Choosing moments to bound the energy of a nine-site piece of the triangular lattice in the extended Hubbard model

The sites, with one orbital each, lie on a triangular grid:

   1       2
 3   4   5   6   7
       8   9

The 13 nearest-neighbour bonds are 3–4–5–6–7, 8–9, 1–3, 1–4, 2–5, 2–6, 4–8, 5–8, 5–9 and 6–9. The Hamiltonian is H = −t Σ hᵢⱼ + U Σ nᵢ↑nᵢ↓ + V Σ (nᵢ − 1)(nⱼ − 1), where hᵢⱼ = Σσ (c†ᵢσ cⱼσ + h.c.) hops along a bond. Here t = −1, U = 2 and V = 0.5 on the bonds, so energies are in units of |t|.

E₀ is the lowest energy of this finite lattice model with seven electrons. Which of 11 families of constraints raise a lower bound on it most?

Bounds are rounded outwards (lower ones down, upper ones up), and in the table of candidates, shares between 1.5% and 2% are rounded down. Unless stated otherwise, gaps and percentages come from the printed numbers.

The one-electron levels are −2, −1.763, −1.287, −1, −0.379, 0.198, 0.878, 1.988 and 3.366, so seven free electrons leave an open shell, with one in the orbital at −1, at a total of −11.10. With the interaction, the best determinant found gives E₀ ≤ −9.0891, and a Lanczos vector of spin 1/2 over 10,584 determinants gives E₀ ≤ −9.3402. Their difference, 0.2511, serves as the correlation energy.

A ground state chosen with total Sᶻ = ½ makes the matrix ⟨A†B⟩ positive semidefinite for A, B in any list of operators, and has ⟨A†(Σnᵢ − 7)⟩ = ⟨A†(Sᶻ − ½)⟩ = 0, so the least ⟨H⟩ under these conditions is a lower bound. The first list has 1, cᵢσ, nᵢ, nᵢ↑nᵢ↓, cᵢ↑cᵢ↓, the spins Sᵢ and their adjoints. Averaging over the symmetry (1↔3) leaves 398 unknown moments, and the bound is −11.2186. No state has the optimal moments found. They make site 5 empty, single and double with probabilities p₀ = 0.017, p₁ = 0.951 and p₂ = 0.032, for which Cauchy–Schwarz limits √(⟨h₂₅⟩² + ⟨h₄₅⟩² + ⟨h₅₆⟩² + ⟨h₅₈⟩² + ⟨h₅₉⟩²) to √(8p₁)(√p₀ + √p₂) = 0.85, yet they have √(1.198² + 0.862² + 0.550² + 0.800² + 0.354²) = 1.80.

At site 8 the equations of motion are
  [c₈↑, H] = c₄↑ + c₅↑ + c₉↑ + 2n₈↓c₈↑ + φc₈↑,
  [n₈↓c₈↑, H] = 2n₈↓c₈↑ + φn₈↓c₈↑ + (n₈↓c₄↑ − S⁻₈c₄↓ + c†₄↓c₈↑c₈↓) + (n₈↓c₅↑ − S⁻₈c₅↓ + c†₅↓c₈↑c₈↓) + (n₈↓c₉↑ − S⁻₈c₉↓ + c†₉↓c₈↑c₈↓),
where φ = 0.5(n₄ − 1) + 0.5(n₅ − 1) + 0.5(n₉ − 1) is the potential of the other sites.
They suggest some of these 11 candidates, each taken together with adjoints, spin-rotated images and i ↔ j:
- Hubbard operators: nᵢ↓cᵢ↑ on the 9 sites
- bond hops: c†ᵢσ cⱼσ′ on the 13 bonds
- bond pairs: cᵢσ cⱼσ′ on the 13 bonds
- spin-dressed electrons: Sᶻᵢcⱼ↑ + S⁻ᵢcⱼ↓ on the 13 bonds
- pair-dressed holes: c†ⱼ↓cᵢ↑cᵢ↓ on the 13 bonds
- electron triples: cᵢ↑cᵢ↓cⱼ↑ on the 13 bonds
- spin twists: Sᵢ×Sⱼ on the 13 bonds
- distant charge dressings: nᵢcₖ↑ on the 13 pairs i, k two bonds apart
- distant hops: c†ᵢσ cₖσ′ on the 13 pairs i, k two bonds apart
- two-site density matrices: ρ ⪰ 0 on the 13 bonds
- three-site density matrices: ρ ⪰ 0 on the 21 connected triples

Each round tries every candidate left. The table gives the share of the remaining gap that it closes, and the best is kept. A row ends when its family is kept, and too large means over 3500 moments. We stop after five rounds. Figures for sets whose bounds aren't printed use unrounded values.

candidate | round 1 | round 2 | round 3 | round 4 | round 5
Hubbard operators | 46% | 21% | 5% | 5%
bond hops | 77%
bond pairs | 37% | 26% | 19%
spin-dressed electrons | <0.1% | 17% | too large | too large | too large
pair-dressed holes | 18% | 16% | 7% | too large | too large
electron triples | 1.8% | 5% | too large | too large | too large
spin twists | 0% | 0.3% | too large | too large | too large
distant charge dressings | 13% | 4% | too large | too large | too large
distant hops | 16% | 62%
two-site density matrices | 22% | 4% | 7% | 4% | 4%
three-site density matrices | too large | too large | too large | too large | too large

round | added | moments | largest block | seconds for the kept set | E₀ ≥ | gap/correlation energy
1 | bond hops | 1558 | 69 | 5.0 | −9.7770 | 174%
2 | distant hops | 3090 | 113 | 17 | −9.5080 | 67%
3 | bond pairs | 3166 | 113 | 15 | −9.4762 | 54%
4 | Hubbard operators | 3248 | 113 | 17 | −9.4692 | 51%
5 | two-site density matrices | 3248 | 113 | 17 | −9.4643 | 49%

The spin-dressed electrons work together with the bond hops: they raise the bound by under 0.001 in round 1, but by 0.075 in round 2. Once the bond hops are in, the gain from Hubbard operators falls from 0.857 to 0.093. Leaving one family out of the final set multiplies its gap by 4.4 (bond hops), 1.99 (distant hops), 1.15 (bond pairs), 1.06 (Hubbard operators) and 1.04 (two-site density matrices).

Here are some uncertified moments of the optima found, beside the symmetry-averaged trial state's.

moment | round 1 | round 2 | round 5 | trial state
⟨n₁⟩ | 0.693 | 0.685 | 0.674 | 0.662
⟨n₂⟩ | 0.678 | 0.666 | 0.673 | 0.671
⟨n₄⟩ | 0.929 | 0.935 | 0.935 | 0.948
⟨n₅⟩ | 1.067 | 1.120 | 1.139 | 1.170
⟨n₆⟩ | 0.998 | 1.006 | 1.005 | 1.025
⟨n₁↑n₁↓⟩ | 0.015 | 0.018 | 0.018 | 0.021
⟨n₂↑n₂↓⟩ | 0.032 | 0.048 | 0.054 | 0.066
⟨n₄↑n₄↓⟩ | 0.149 | 0.160 | 0.168 | 0.188
⟨n₅↑n₅↓⟩ | 0.213 | 0.258 | 0.281 | 0.316
⟨n₆↑n₆↓⟩ | 0.192 | 0.207 | 0.215 | 0.234
⟨h₁₃⟩ | −0.712 | −0.705 | −0.683 | −0.676
⟨h₁₄⟩ | −0.759 | −0.753 | −0.756 | −0.759
⟨h₂₅⟩ | −1.095 | −1.180 | −1.216 | −1.266
⟨h₂₆⟩ | −0.762 | −0.737 | −0.723 | −0.724
⟨h₄₅⟩ | −0.899 | −0.767 | −0.756 | −0.723

The mean occupations per one-electron orbital, each rounded on its own, are:

level | round 1 | round 2 | round 5 | trial state
−2.000 | 1.994 | 1.945 | 1.945 | 1.955
−1.763 | 1.985 | 1.951 | 1.956 | 1.965
−1.287 | 1.685 | 1.815 | 1.859 | 1.941
−1.000 | 1.049 | 1.038 | 1.016 | 1.000
−0.379 | 0.222 | 0.142 | 0.123 | 0.054
0.198 | 0.017 | 0.054 | 0.052 | 0.041
0.878 | 0.012 | 0.024 | 0.023 | 0.026
1.988 | 0.009 | 0.021 | 0.016 | 0.011
3.366 | 0.027 | 0.010 | 0.011 | 0.006

With the multipliers checked in interval arithmetic, the families kept give −9.4643 ≤ E₀ ≤ −9.3402. For other values of V, here is the bracket with the first list and Hubbard operators, and the share of it that one more family closes. Families that would need 1800 moments or more in the original model are left out.

V | 0 | 0.25 | 1 | 2
E₀ ≤ | −8.809 | −9.048 | −10.119 | −12.650
E₀ ≥ | −9.308 | −9.792 | −11.804 | −15.955
bond hops | 30% | 54% | 78% | 72%
bond pairs | 1% | 15% | 23% | 32%
spin-dressed electrons | 69% | 34% | 4% | 5%
pair-dressed holes | 13% | 10% | 2% | 2%
electron triples | 0% | 10% | 5% | 7%
spin twists | 0% | 0% | 0% | 0%
distant charge dressings | 5% | 35% | 64% | 62%
distant hops | 0% | 16% | 40% | 39%
two-site density matrices | 21% | 19% | 14% | 14%